A one-dimensional cluster A₂B₂ with contact forces

The real line holds two bosons A of mass 3 and two bosons B of mass 1. H = Σpᵢ²/2mᵢ + Σgᵢⱼδ(xᵢ − xⱼ) over six pairs (ħ = 1), where g(AA) = −1, g(AB) = −2 and g(BB) = 1. Is A₂B₂ stable, and where is the bottom E of its spectrum?

Decimal bounds, including those on the margin of stability, are rounded outwards (lower ones down, upper ones up). Percentages come from the printed bounds.

A pair of reduced mass μ has the cusp exp(−κ|x|), with κ = −μg: κ(AA) = 1 × 3/2 = 3/2, κ(AB) = 2 × 3/4 = 3/2 and κ(BB) = −1 × 1/2 = −1/2. So A₂ is bound at −½ × 3/2 × 1 = −3/4 and AB is bound at −½ × 3/2 × 2 = −3/2.

Hall–Post: the internal kinetic energy is the sum of the pairs' relative ones with weights (mᵢ + mⱼ)/8, and each weight divides that pair's energy. Dropping the BB repulsion leaves E ≥ −(3/4)/(3/4) − 4 × (3/2)/(1/2) = −13.

Barta: E is at least the least Hψ/ψ of any positive ψ. The product ψ of the six cusps cancels every δ, and decays in each gap at the rate a = Σκ of the pairs spanning it. With vᵢ = −∂ᵢ ln ψ/mᵢ, the four orderings up to reflection have
ordering | a | v | Hψ/ψ = −Σ½mv² | probability
AABB | 9/2, 6, 5/2 | −3/2, −1/2, 7/2, 5/2 | −27/8 − 3/8 − 49/8 − 25/8 = −13 | 15/64
ABAB | 9/2, 4, 5/2 | −3/2, 1/2, 1/2, 5/2 | −27/8 − 1/8 − 3/8 − 25/8 = −7 | 45/128
ABBA | 9/2, 4, 9/2 | −3/2, 1/2, −1/2, 3/2 | −27/8 − 1/8 − 1/8 − 27/8 = −7 | 25/256
BAAB | 5/2, 4, 5/2 | −5/2, −1/2, 1/2, 5/2 | −25/8 − 3/8 − 3/8 − 25/8 = −7 | 81/256
The least value, in AABB, proves E ≥ −13. The probabilities go as 1/Πa, halved for ABBA and BAAB with no separate mirror image, and averaging gives E ≤ −269/32 ≤ −8.4062.

The v need not be a gradient. Squaring ∂ᵢ + mᵢvᵢ proves E ≥ −max Σ½mv² whenever the separation speeds of two neighbours, before and after their exchange, add up to at least −2g: 2 for AA, 4 for AB and −2 for BB. The optimum rounds to this, with v reversed and negated in mirror images.
ordering | v | Σ½mv²
AABB | −1.3, −0.3, 2.9, 1.9 | 8.68
ABAB | −1.68, 0.01, 0.81, 2.63 | 8.67625
ABBA | −1.68, 0.5, −0.5, 1.68 | 8.7172
BAAB | −2.81, −0.5, 0.5, 2.81 | 8.6461
In AABB, for instance, AA has 2 × 1 = 2, AB has 3.2 + 0.8 = 4 with ABAB and BB has 2 × (−1) = −2. Hence E ≥ −8.7172.

For an upper bound, let the rate in a gap depend freely on the two groups that it separates: a = 4.6 for A–AB₂, 2.6 for B–A₂B, 5.5 for A₂–B₂ and 4.4 for AB–AB.
ordering | probability, rounded to sum to 1 | v | Σ½mv² | contacts Σga
AABB | 0.2696 | −23/15, −0.3, 2.9, 2.6 | 11.25 | −4.6 − 11 + 2.6 = −13
ABAB | 0.3370 | −23/15, 0.2, 0.6, 2.6 | 7.467 | −9.2 − 8.8 − 5.2 = −23.2
ABBA | 0.0953 | −23/15, 0.2, −0.2, 23/15 | 7.093 | −9.2 + 4.4 − 9.2 = −14
BAAB | 0.2981 | −2.6, −0.6, 0.6, 2.6 | 7.840 | −5.2 − 4.4 − 5.2 = −14.8
The unrounded entries give E ≤ −8.5078, and sums of 3, 8 and 24 such functions, with identical particles told apart and then symmetrized, give −8.5339, −8.5644 and −8.5729 (0.75 s).

Against E ≤ −8.5729, relative gaps are 52% for Hall–Post, 52% for Barta and 1.2% for the unrounded v, whose bound is −8.6724 (7 ms). Dropping the BB repulsion lowers that to −9.829. Uncertified, the optimum's multipliers (and the trial state) give probability 0.312 (0.336) to ABAB, 0.328 (0.292) to AABB and 0.279 (0.287) to BAAB, the trial state's three likeliest orderings, while ⟨δ⟩ is 2.48 (2.54) for AA, 1.98 (1.96) for AB and 0.99 (1.06) for BB.

The same bound on the fragments gives thresholds of at least −5.1208 for B + A₂B, −3 for AB + AB, at least −2.4765 for A + AB₂ and −3/4 for A₂ + B₂. So A₂B₂ is stable, by at least 3.4521, or about 40% of |E|.